Two electrons on a sphere, between two solvable couplings

Two electrons on the surface of a sphere in ℝ³ have H = −½(∇₁² + ∇₂²) + V, with V = 7/r along the chord r, for unit radius. For a radius of 7 bohr the energy is E/49 hartree. E is the lowest level of symmetry ³P°, whose states are functions of r times z₁ − z₂.

Bounds are rounded outwards (lower ones down, upper ones up), and λ's fraction of the way between the solvable couplings is rounded down. Relative errors come from the printed numbers.

Write the state as f(r) times the free state with orbital momenta 0 and 1. On f, H = 1 + K + V, and means ⟨…⟩ have the weight r³ on [0, 2]. Here Krᵏ = ¼k(k + 4) rᵏ − k(k + 2) rᵏ⁻². With V = λ/r and ε = E − 1, f = Σcₖrᵏ needs k(k + 2)cₖ = λcₖ₋₁ + [¼(k − 2)(k + 2) − ε]cₖ₋₂, with c₀ = 1.

To end at degree 2 the series needs ε = 3, and then c₁ = (1/3)λ, c₂ = −3/8 + (1/24)λ² and c₃ = −(23/360)λ + (1/360)λ³. The largest zero of c₃, λ² = 23, λ ≈ 4.79583, gives the nodeless ground state f ≈ 1 + 1.599r + 0.5833r².

To end at degree 3 the series needs ε = 21/4, and then c₁ = (1/3)λ, c₂ = −21/32 + (1/24)λ², c₃ = −(191/1440)λ + (1/360)λ³ and c₄ = 63/1024 − (163/17280)λ² + (1/8640)λ⁴. The largest zero of c₄, λ² = 163/4 + √1129, λ ≈ 8.62268, gives likewise f ≈ 1 + 2.874r + 2.442r² + 0.6371r³.

ε(λ) is concave, being a minimum of linear functions, and λ = 7 lies at least 0.57597 of the way from 4.79583 to 8.62268, so ε ≥ 3 + 0.57597 × 9/4 ≥ 4.2959. The two exact states, used as trial states, give the tangents 3 + 2.20417 × 0.59907 ≤ 4.3205 and 21/4 − 1.62268 × 0.57897 ≤ 4.3106, whose slopes are their means of 1/r.

At λ = 7 itself, take ε = 4.17, the best from a scan, and stop at degree 3, working with exact coefficients and rounding only for display:
f ≈ 1 + (7/3)r + 1.5204r² + 0.25531r³
(K + V − 4.17)f ≈ 0.008251r² + 0.2757r³.
Both are positive, so Barta gives ε ≥ 4.17.
With 5.37 and degree 2:
f ≈ 1 + (7/3)r + 1.3704r²
(K + V − 5.37)f ≈ −0.02042r − 3.248r².
Their signs differ everywhere, so the mean energy is lower and ε ≤ 5.37.

⟨Krᵏ⟩ = 0 and ⟨r⟩ = 8/5 give ⟨r²⟩ = 8/3, ⟨r³⟩ = 32/7, ⟨r⁴⟩ = 8, ⟨r⁵⟩ = 128/9 and ⟨r⁶⟩ = 128/5. So Barta's unrounded f has ⟨f²⟩ ≈ 106.60, mean 4.17 + 0.1352008 and variance 0.0005911. The series ends at degree 4 with one change of sign at λ ≈ 6.204, where the second level is therefore at least 8, and it rises with λ, so Temple subtracts 0.0005911/(8 − 4.3052008).

Against the estimate ε ≈ 4.30506329 from 14 powers:
method | ε | relative error
chord | ≥ 4.2959 | 0.21%
series of degree 3 | ≥ 4.17 | 3.1%
Temple | ≥ 4.305040 | 0.00054%
better tangent | ≤ 4.3106 | 0.13%
series of degree 2 | ≤ 5.37 | 25%
mean of Barta's f | ≤ 4.30521 | 0.0034%
Hence 5.305040 ≤ E ≤ 5.30521.